3-state Potts model on the Cairo pentagonal lattice, with J₁, J₂, J₃ and J₅

The infinite Cairo pentagonal lattice has sites (0,0), (4,4) of type A and (1,−3), (−3,−1), (3,1), (−1,3) of type B, repeated with periods (8,0) and (0,8), with metric R² = x² + y². Each site has one of 3 colours s, and H = Σ J δ(sᵢ, sⱼ), counting each pair once, with couplings labelled by symmetry class.

class | R² | example | pairs per site
1 | 8 | (5,−1) to (3,1), B–B | 1/3
2 | 10 | (0,0) to (3,1), A–B | 4/3
3 | 20 | (3,1) to (−1,3), B–B | 4/3
5 | 32 | (0,0) to (4,4), A–A | 2/3

Bound the ground-state energy per site, E₀, for (J₁, J₂, J₃, J₅) = (5, −2, −1, 1), (5, 3, 3, −1), (10, 3, 4, 1) and (6, 3, 4, −2).

With spatial averages P = ⟨δ(sᵢ, sⱼ)⟩, the energy per site is E = (1/3)J₁P₁ + (4/3)J₂P₂ + (4/3)J₃P₃ + (2/3)J₅P₅. An inequality that holds in every state of a small cluster can be averaged over all the cluster's symmetry images. That makes it a linear constraint on these moments in any configuration, periodic or not. Below, a, b, c, … are the values on a cluster's sites, in order, and brackets give the classes of their pairs. Each step adds a constraint that the last optimum violates, and minimizes E again. The steps were picked from a wider search, with the final certificate known.

For (5, −2, −1, 1), E = (5/3)P₁ − (8/3)P₂ − (4/3)P₃ + (2/3)P₅. Term by term, E ≥ −4 at the moments (P₁, P₂, P₃, P₅) = (0, 1, 1, 0).
On the triangle a (0,0), b (3,1), c (4,4) [ab, bc in class 2; ac in 5], weights 1, −1, 1 give ⟨Σ N²⟩ = 3 − 4P₂ + 2P₅ ≥ 1, or L₁ = 1 − 2P₂ + P₅ ≥ 0. Here N is the total weight of the sites of one colour, and 3 integers with a given sum have the least Σ N² when as equal as possible. It was −1 at the last optimum; now linear programming gives E ≥ −10/3 at (0, 1, 1, 1).
On the triangle a (3,1), b (−1,3), c (1,5) [bc in 1; ab, ac in 3], weights −1, 1, 1 give ⟨Σ N²⟩ = 3 + 2P₁ − 4P₃ ≥ 1, or L₂ = 1 + P₁ − 2P₃ ≥ 0. It was −1; now E ≥ −8/3 at (0, 1, 1/2, 1).
On (0,0), (3,1), (−1,3) [ab, ac in 2; bc in 3], weights −1, 1, 1 give ⟨Σ N²⟩ = 3 − 4P₂ + 2P₃ ≥ 1, or L₃ = 1 − 2P₂ + P₃ ≥ 0. It was −1/2; now E ≥ −7/3 at (0, 3/4, 1/2, 1/2).
The certificate is E + 7/3 = (2/3)L₁ + L₂ + (2/3)L₃ + (2/3)P₁, in which no term is negative. From above, a search of periodic cells suggests colour 1 at (1,−3), (−3,−1), (5,−1), (0,0), (−1,3), (−4,4); otherwise colour 2, with periods (8,8), (8,−8) (12-site cell). Per cell 0 of 4, 12 of 16, 8 of 16 and 4 of 8 pairs are alike, which matches the optimum, so E₀ = −7/3.
Relative to the ordering energy (a uniformly random configuration’s energy minus this one’s), −5/9 + 7/3 = 16/9, the gap went 94%, 56%, 19%, 0, and dropping one constraint reopens it to 19% (L₁), 56% (L₂) or 19% (L₃). For general couplings the multipliers are 2J₅/3 on L₁, (−J₂ − 2J₃ − J₅)/3 on L₂, (−2J₂ − 2J₅)/3 on L₃ and (J₁ + J₂ + 2J₃ + J₅)/3 on P₁. Varying J₃ alone, the proof holds for −2 ≤ J₃ ≤ 1/2. Below −2 the structure is beaten by colour 1 everywhere, with moments (1, 1, 1, 1). Above 1/2 it is beaten by colour 1 where y ≡ 0 mod 3; colour 2 for 1; otherwise colour 3 (18-site cell), with moments (0, 1/2, 0, 0).

For (5, 3, 3, −1), E = (5/3)P₁ + 4P₂ + 4P₃ − (2/3)P₅. With L₁ to L₃, E ≥ −2/3 at (0, 0, 0, 1).
On a (0,0), b (3,1), c (−1,3), d (4,4), e (1,5) [ce in 1; ab, ac, bd, de in 2; bc, be in 3; ae, cd in a further class 4, with R² = 26; ad in 5], weights −1, 1, 1, 2, 2 give ⟨Σ N²⟩ = 11 + 4P₁ + 8P₂ + 6P₃ − 4P₅ ≥ 4+4+1, or L₄ = 1 + 2P₁ + 4P₂ + 3P₃ − 2P₅ ≥ 0. It was −1; now E ≥ −1/3 at (0, 0, 0, 1/2).
On (4,−4), (0,0), (3,1) [bc in 2; ac in 4; ab in 5], weights −1, 1, 1 give ⟨Σ N²⟩ = 3 + 2P₂ − 2P₅ − 2P₄ ≥ 1, or 1 + P₂ − P₅ − P₄ ≥ 0. On a (0,0), b (3,1), c (−1,3), d (1,5) [cd in 1; ab, ac in 2; bc, bd in 3; ad in 4], unit weights give ⟨Σ N²⟩ = 4 + 2P₁ + 4P₂ + 4P₃ + 2P₄ ≥ 4+1+1, or −1 + P₁ + 2P₂ + 2P₃ + P₄ ≥ 0. Adding these two cancels P₄ and leaves L₅ = P₁ + 3P₂ + 2P₃ − P₅ ≥ 0. It was −1/2; now E ≥ 0 at (0, 0, 0, 0).
On a (1,−3), b (5,−1), c (0,0), d (3,1), e (4,4), with [ab] for δ(a, b), add these lines, whose means follow the arrows:
  2[bd] → 2P₁
  2([ac] + [cd]) → 4P₂
  2([ab] + [ad]) → 4P₃
  [ce] → P₅
  [bc] − [be] → 0, in class 4
Over 3⁵ states the least sum is 1, so L₆ = −1 + 2P₁ + 4P₂ + 4P₃ + P₅ ≥ 0. It was −1; now E ≥ 2/7 at (0, 1/7, 0, 3/7).
On a (5,−1), b (0,0), c (3,1), d (−1,3), e (1,5), add:
  3[de] + [ac] → 4P₁
  4[bd] + 2[bc] → 6P₂
  3([cd] + [ce]) → 6P₃
  2[be] − 2[ab] → 0, in class 4
  [ae] − [ad] → 0, in a further class 7, with R² = 52
Over 3⁵ states the least sum is 1, so L₇ = −1 + 4P₁ + 6P₂ + 6P₃ ≥ 0. It was −1/7; now E ≥ 3/10 at (1/10, 1/10, 0, 2/5).
On a (1,−3), b (−3,−1), c (5,−1), d (0,0), e (3,1), f (−1,3), g (7,3), add:
  2[ce] → 2P₁
  [ad] + [bd] + [de] + [df] → 4P₂
  [ac] + [ae] + [bf] + [cg] + [ef] + [eg] → 6P₃
  [fg] − [bc] → 0, in a further class 9, with R² = 64
Over 3⁷ states the least sum is 1, so L₈ = −1 + 2P₁ + 4P₂ + 6P₃ ≥ 0. It was −2/5; now E ≥ 4/9 at (0, 0, 1/6, 1/3).
The certificate is E − 4/9 = (20/27)L₅ + (2/27)L₆ + (10/27)L₈ + (1/27)P₁. Take colour 1 at (−3,−9), (8,−8), (3,−7), (−9,−5), (−4,−4), (9,−3), (5,−1), (0,0), (−5,1), (−9,3), (4,4), (9,5), (−3,7), (−8,8), (3,9), (7,11), (12,12), (−7,13); colour 2 at (5,−9), (−8,−8), (11,−7), (−1,−5), (4,−4), (−7,−3), (13,−1), (8,0), (3,1), (−1,3), (12,4), (−7,5), (5,7), (0,8), (11,9), (−9,11), (−4,12), (1,13); otherwise colour 3, with periods (24,0), (0,24) (54-site cell). Per cell 0 of 18, 0 of 72, 12 of 72 and 12 of 36 pairs are alike, which matches the optimum, so E₀ = 4/9.
Relative to the ordering energy, 3 − 4/9 = 23/9, the gap went 43%, 30%, 17%, 6.2%, 5.7%, 0, and dropping one constraint reopens it to 11% (L₅) or 5.7% (L₈). Dropping just L₆ costs nothing. The simpler choice of colour 1 where x − y ≡ 4, 12 mod 16; colour 2 for 0, 6, 10; otherwise colour 3 (12-site cell) has moments (1/2, 0, 0, 1/2), so the certificate's nonzero terms are L₆ = 1/2 and P₁ = 1/2, and it lies (2/27)·(1/2) + (1/27)·(1/2) = 1/18 above the lower bound.

For (10, 3, 4, 1), E = (10/3)P₁ + 4P₂ + (16/3)P₃ + (2/3)P₅. With L₁ to L₈, E ≥ 1 at (0, 1/4, 0, 0).
The certificate is E − 1 = (2/3)L₆ + (1/3)L₈ + (4/3)P₁ + (2/3)P₃. Take colour 1 where y ≡ 0, 1 mod 6; colour 2 for 4, 5; otherwise colour 3 (18-site cell). Per cell 0 of 6, 6 of 24, 0 of 24 and 0 of 12 pairs are alike, which matches the optimum, so E₀ = 1.
Relative to the ordering energy, 40/9 − 1 = 31/9, dropping one constraint reopens the gap to 3.2% (L₆) or 3.2% (L₈). For general couplings the multipliers are 2J₅/3 on L₆, (J₂ − 2J₅)/3 on L₈, (J₁ − 2J₂)/3 on P₁ and (4J₃ + 4J₅ − 6J₂)/3 on P₃. Varying J₅ alone, the proof holds for 1/2 ≤ J₅ ≤ 3/2.

For (6, 3, 4, −2), E = 2P₁ + 4P₂ + (16/3)P₃ − (4/3)P₅. With L₁ to L₈, E ≥ 0 at (0, 1/4, 0, 3/4).
The certificate is E = (4/3)L₅ + (2/3)P₁ + (8/3)P₃. Take colour 1 where y ≡ 1 mod 6; colour 2 for 3; otherwise colour 3 (18-site cell). Per cell 0 of 6, 8 of 24, 0 of 24 and 12 of 12 pairs are alike, and the moments are (0, 1/3, 0, 1), so E₀ = 0.
Relative to the ordering energy, 10/3, dropping one constraint reopens the gap to 10% (L₅). The simpler choice of colour 1 where x − y ≡ 4, 12 mod 16; colour 2 for 0, 6, 10; otherwise colour 3 (12-site cell) has moments (1/2, 0, 0, 1/2), so the certificate's nonzero term is P₁ = 1/2, and it lies (2/3)·(1/2) = 1/3 above the lower bound.

The searches whose results were kept took 0.4 s.